Ising model on the centred rectangular lattice, with J₁, J₃, J₅ and J₆

The infinite centred rectangular lattice consists of the integer points (x, y) with x + y even, with metric R² = x² + 2y². Each site has a spin σ = ±1, and H = Σ J σᵢσⱼ, counting each pair once, with couplings labelled by symmetry class.

class | R² | example | pairs per site
1 | 3 | (0,0) to (1,1) | 2
3 | 8 | (0,0) to (0,2) | 1
5 | 12 | (0,0) to (2,2) | 2
6 | 16 | (0,0) to (4,0) | 1

Bound the ground-state energy per site, E₀, for (J₁, J₃, J₅, J₆) = (3, 2, 1, 1), (−2, 1, 1, 1), (1, −1, 1, 1), (−6, −1, 5, 3) and (4, 1, 3, 1).

With spatial averages C = ⟨σᵢσⱼ⟩, the energy per site is E = 2J₁C₁ + J₃C₃ + 2J₅C₅ + J₆C₆. An inequality that holds in every state of a small cluster can be averaged over all the cluster's symmetry images. That makes it a linear constraint on these moments in any configuration, periodic or not. Below, a, b, c, … are the values on a cluster's sites, in order, and brackets give the classes of their pairs. Each step adds a constraint that the last optimum violates, and minimizes E again. The steps were picked from a wider search, with the final certificate known.

For (3, 2, 1, 1), E = 6C₁ + 2C₃ + 2C₅ + C₆. Term by term, E ≥ −11 at the moments (C₁, C₃, C₅, C₆) = (−1, −1, −1, −1).
On the straight row a (0,0), b (1,1), c (2,2) [ab, bc in class 1; ac in 5], ⟨(a+b+c)²⟩ = 3 + 4C₁ + 2C₅ ≥ 1, as the sum is odd, so L₁ = 1 + 2C₁ + C₅ ≥ 0. It was −2 at the last optimum; now linear programming gives E ≥ −7 at (−1, −1, 1, −1).
On the triangle a (0,0), b (1,1), c (0,2) [ab, bc in 1; ac in 3], (a+b+c)² ≥ 1 gives L₂ = 1 + 2C₁ + C₃ ≥ 0. It was −2; now E ≥ −5 at (0, −1, −1, −1).
On (−2,0), (2,0), (0,2) [ac, bc in 5; ab in 6], (a+b+c)² ≥ 1 gives L₃ = 1 + 2C₅ + C₆ ≥ 0. It was −2; now E ≥ −4 at (−1/2, 0, 0, −1).
The certificate is E + 4 = L₁ + 2L₂ + (1/2)L₃ + (1/2)(1 + C₆), in which no term is negative. From above, a search of periodic cells suggests σ = −1 only where 3x − y ≡ 0, 2 mod 8 (4-site cell). Per cell 6 of 8, 2 of 4, 4 of 8 and 4 of 4 pairs are antiparallel, which matches the optimum, so E₀ = −4.
Relative to the ordering energy (a uniformly random configuration’s energy minus this one’s), 4, the gap went 175%, 75%, 25%, 0, and dropping one constraint reopens it to 25% (L₁), 75% (L₂) or 25% (L₃). For general couplings the multipliers are J₁ − J₃ on L₁, J₃ on L₂, (J₃ + 2J₅ − J₁)/2 on L₃ and (J₁ − J₃ − 2J₅ + 2J₆)/2 on (1 + C₆). Varying J₅ alone, the proof holds for 1/2 ≤ J₅ ≤ 3/2. Above 3/2 the structure is beaten by σ = −1 only where y ≡ 0, 1 mod 4 (4-site cell), with moments (0, −1, −1, 1).

For (−2, 1, 1, 1), E = −4C₁ + C₃ + 2C₅ + C₆. With L₁ to L₃, E ≥ −6 at (1, −1, −1, 1).
On the sites of L₁, (a−b+c)² ≥ 1 gives L₄ = 1 − 2C₁ + C₅ ≥ 0. It was −2; now E ≥ −4 at (1, −1, 1, −1).
On the sites of L₂, (a−b+c)² ≥ 1 gives L₅ = 1 − 2C₁ + C₃ ≥ 0. It was −2; now E ≥ −3 at (1/2, 0, 0, −1).
The certificate is E + 3 = (1/2)L₃ + L₄ + L₅ + (1/2)(1 + C₆). Take σ = −1 only where x − y ≡ 0, 2 mod 8 (4-site cell). Per cell 2 of 8, 2 of 4, 4 of 8 and 4 of 4 pairs are antiparallel, which matches the optimum, so E₀ = −3.
Relative to the ordering energy, 3, the gap went 100%, 33%, 0, and dropping one constraint reopens it to 33% (L₃), 33% (L₄) or 33% (L₅). As C₅ = (1/2)L₃ − (1/2)(1 + C₆), any configuration within ε of E₀ has −ε ≤ C₅ ≤ ε.

For (1, −1, 1, 1), E = 2C₁ − C₃ + 2C₅ + C₆. With L₁ to L₅, E ≥ −3 at (−1/2, 1, 0, −1).
The certificate is E + 3 = L₁ + (1/2)L₃ + (1 − C₃) + (1/2)(1 + C₆). Take σ = −1 only where x ≡ 0, 1, 3, 6 mod 8 (8-site cell). Per cell 12 of 16, 0 of 8, 8 of 16 and 8 of 8 pairs are antiparallel, which matches the optimum, so E₀ = −3.
Relative to the ordering energy, 3, dropping one constraint reopens the gap to 33% (L₁) or 33% (L₃). For general couplings the multipliers are J₁ on L₁, (2J₅ − J₁)/2 on L₃, −J₃ on (1 − C₃) and (J₁ − 2J₅ + 2J₆)/2 on (1 + C₆). Varying J₅ alone, the proof holds for 1/2 ≤ J₅ ≤ 3/2. Above 3/2 the structure is beaten by σ = −1 only where x ≡ 0, 1 mod 4 (4-site cell), with moments (0, 1, −1, 1).

For (−6, −1, 5, 3), E = −12C₁ − C₃ + 10C₅ + 3C₆. With L₁ to L₅, E ≥ −10 at (1/2, 1, 0, −1).
The certificate is E + 10 = 2L₃ + 6L₄ + (1 − C₃) + (1 + C₆). Take σ = −1 only where x ≡ 0, 1, 2, 3 mod 8 (8-site cell). Per cell 4 of 16, 0 of 8, 8 of 16 and 8 of 8 pairs are antiparallel, which matches the optimum, so E₀ = −10.
Relative to the ordering energy, 10, dropping one constraint reopens the gap to 40% (L₃) or 100% (L₄). The simpler choice of σ = −1 only where x − y ≡ 0, 2 mod 8 (4-site cell) has moments (1/2, 0, 0, −1), so the certificate's nonzero term is 1 − C₃ = 1, and it lies 1 above the lower bound.

For (4, 1, 3, 1), E = 8C₁ + C₃ + 6C₅ + C₆. With L₁ to L₅, E ≥ −6 at (0, −1, −1, 1).
The certificate is E + 6 = 4L₁ + L₃ + (1 + C₃). Take σ = −1 only where y ≡ 0, 1 mod 4 (4-site cell). Per cell 4 of 8, 4 of 4, 8 of 8 and 0 of 4 pairs are antiparallel, which matches the optimum, so E₀ = −6.
Relative to the ordering energy, 6, dropping one constraint reopens the gap to 100% (L₁) or 33% (L₃). For general couplings the multipliers are 2J₅ − 2J₆ on L₁, J₁ − 2J₅ + 2J₆ on L₂, J₆ on L₃ and J₃ + 2J₅ − J₁ − 2J₆ on (1 + C₃). Varying J₆ alone, the proof holds for 1 ≤ J₆ ≤ 3/2. Above 3/2 the structure is beaten by σ = −1 only where 3x − y ≡ 0, 2 mod 8 (4-site cell), with moments (−1/2, 0, 0, −1).

The searches whose results were kept took under 0.01 s, with candidate clusters and inequalities already listed.